Eleven strictly correlated electrons in a dome-shaped cloud

In continuous three-dimensional space, eleven electrons have a density ρ ∝ (1 − r²/4)² for r < 2. Pairs at distance d repel with w = 1/d. V is the least mean repulsion of any plan, a joint distribution of the 11 positions with density ρ.

Bounds on V are rounded outwards (lower ones down, upper ones up), and percentages come from the printed numbers unless stated otherwise. Each ⟨1/r⟩_k is rounded up.

A simple plan puts electron k in the k-th concentric shell of unit charge, in a random direction. By Newton's theorem it sees the inner ones as central charges, so V ≤ Σ(k − 1)⟨1/r⟩_k ≤ 1·1.54 + 2·1.26 + 3·1.10 + 4·0.989 + 5·0.904 + 6·0.833 + 7·0.771 + 8·0.715 + 9·0.658 + 10·0.588 ≤ 43.8.

Upper bounds. The mean number N(r) within r is 1, 2, … at r = 0.568, 0.732, 0.856, 0.963, 1.06, 1.15, 1.25, 1.35, 1.46, 1.59. Cut ρ into 2200 thin shells of equal weight, deal them into 200 equally likely configurations, optimize each one's angles and rotate it at random. Placing electrons at N(r) = t, 1 + t, 2 + t, … for 0 < t < 1 gives V ≤ 36.716, the zigzag t, 2 − t, 2 + t, 4 − t, 4 + t, … gives 36.657, and annealing the deal gives 36.646 (8 s).

Lower bounds. Suppose w ≥ g = u(r) + u(r′) + Σ_{l≤L} K_l(r, r′) P_l(cos θ) at all radii and mutual angles θ, where each kernel K_l is positive semidefinite. Summed over all pairs and self-pairs, its term is a sum of squared multipole moments, which average at least those of ρ (zero for l > 0). So V ≥ 10∫ρu + ½∬ρρK₀ − ½Σ∫ρK_l(r, r). A semidefinite program finds g in 20 radial splines, and interval arithmetic checks it everywhere, lowering it slightly where needed. Gaps to the best plan are relative to its repulsion:
L | unknowns | V ≥ | gap | time | g at r = r′ = 1.1
0 | 210 | 26.673 | 27% | 5 s | 0.455
1 | 420 | 34.668 | 5.4% | 7 s | 0.641 + 0.280 cos θ
2 | 630 | 36.150 | 1.4% | 7 s | 0.698 + 0.360 cos θ + 0.117 P₂
3 | 840 | 36.596 | 0.14% | 8 s | 0.735 + 0.428 cos θ + 0.196 P₂ + 0.061 P₃
4 | 1050 | 36.608 | 0.10% | 11 s | 0.743 + 0.444 cos θ + 0.217 P₂ + 0.077 P₃ + 0.013 P₄
6 | 1470 | no gain | 0.10% | 17 s | 0.743 + 0.445 cos θ + 0.218 P₂ + 0.078 P₃ + 0.013 P₄
Terms of g under 0.0005 in size are left out.

So 36.608 ≤ V ≤ 36.646. What follows is uncertified. In the best plan, multipole fluctuations account for 2% of the unrounded gap (l = 0), 2% (l = 1), 6% (l = 2), 3% (l = 3) and 9% (l = 4). The rest is any other l, w − g on the plan's pairs, and discretization.

The bound's derivative approximates the Kantorovich potential v = δV/δρ; a trap −v would balance the repulsion. The last three columns are averages over the best plan, for an electron at r and for the count within r:
r | N(r) | ρ | v − v(1.8) | r² × outward force | distance to nearest neighbour | count's variance
0.32 | 0.19 | 1.4 | 4.29 | 0.17 | 0.99 | 0.15
0.47 | 0.58 | 1.3 | 4.00 | 0.50 | 0.98 | 0.24
0.69 | 1.71 | 1.1 | 3.41 | 1.47 | 1.0 | 0.33
0.83 | 2.77 | 0.98 | 2.96 | 2.30 | 1.0 | 0.37
0.95 | 3.87 | 0.86 | 2.55 | 3.11 | 0.99 | 0.11
1.1 | 5.41 | 0.70 | 2.04 | 4.13 | 1.1 | 0.61
1.2 | 6.48 | 0.59 | 1.70 | 4.77 | 1.1 | 0.33
1.3 | 7.53 | 0.48 | 1.38 | 5.34 | 1.2 | 1.43
1.4 | 8.50 | 0.37 | 1.07 | 5.87 | 1.2 | 0.90
1.5 | 9.35 | 0.27 | 0.776 | 6.40 | 1.2 | 0.23
1.7 | 10.54 | 0.11 | 0.242 | 7.22 | 1.3 | 0.25
1.8 | 10.85 | 0.052 | 0 | 7.57 | 1.5 | 0.13

How closely the rounded series for g follow w at r = r′ = 1.1:
θ | w | L = 1 | L = 2 | L = 4
15° | 3.482 | 0.911 | 1.151 | 1.438
30° | 1.756 | 0.883 | 1.083 | 1.288
45° | 1.188 | 0.839 | 0.982 | 1.092
60° | 0.909 | 0.781 | 0.863 | 0.900
75° | 0.747 | 0.713 | 0.744 | 0.747
90° | 0.643 | 0.641 | 0.640 | 0.639
105° | 0.573 | 0.569 | 0.558 | 0.570
120° | 0.525 | 0.501 | 0.503 | 0.524
150° | 0.471 | 0.399 | 0.459 | 0.469
180° | 0.455 | 0.361 | 0.455 | 0.452

Each program's dual is a relaxed pair distribution. In any plan 11 + 2⟨Σ_{i<j} P_l(cos θ)⟩ is a mean square, but these distributions need to keep it nonnegative only for l ≤ L:
l | L = 1 | L = 2 | L = 4 | plan
1 | 0.2 | 0.1 | 0.05 | 0.1
2 | −40 | 0.8 | 1.2 | 1.3
3 | 26 | −31 | 0.7 | 0.8
4 | 43 | 53 | 0.8 | 1.8
5 | −5 | 1.7 | 30 | 34
6 | −10 | 28 | 15 | 13

Some of the plan's configurations, as radii and angles from the outermost, with their repulsion before rounding:
1.8 at 0°, 1.3 at 135°, 1.2 at 91°, 1.2 at 90°, 1.2 at 89°, 1.2 at 133°, 1.2 at 133°, 0.85 at 55°, 0.83 at 54°, 0.83 at 54°, 0.26 at 175°: repulsion 36.9
1.6 at 0°, 1.5 at 143°, 1.4 at 81°, 1.3 at 92°, 1.3 at 91°, 1.1 at 130°, 1.1 at 131°, 0.93 at 60°, 0.73 at 56°, 0.72 at 55°, 0.37 at 146°: repulsion 36.8
1.6 at 0°, 1.5 at 138°, 1.5 at 139°, 1.4 at 75°, 1.1 at 71°, 1.1 at 73°, 1.0 at 84°, 0.95 at 82°, 0.77 at 136°, 0.63 at 131°, 0.45 at 11°: repulsion 36.6
1.7 at 0°, 1.5 at 147°, 1.5 at 130°, 1.4 at 76°, 1.1 at 74°, 1.1 at 68°, 1.0 at 92°, 0.90 at 76°, 0.80 at 137°, 0.60 at 131°, 0.50 at 20°: repulsion 36.5
1.7 at 0°, 1.7 at 167°, 1.4 at 76°, 1.3 at 79°, 1.3 at 119°, 1.0 at 104°, 0.97 at 66°, 0.90 at 65°, 0.71 at 132°, 0.66 at 132°, 0.55 at 31°: repulsion 36.4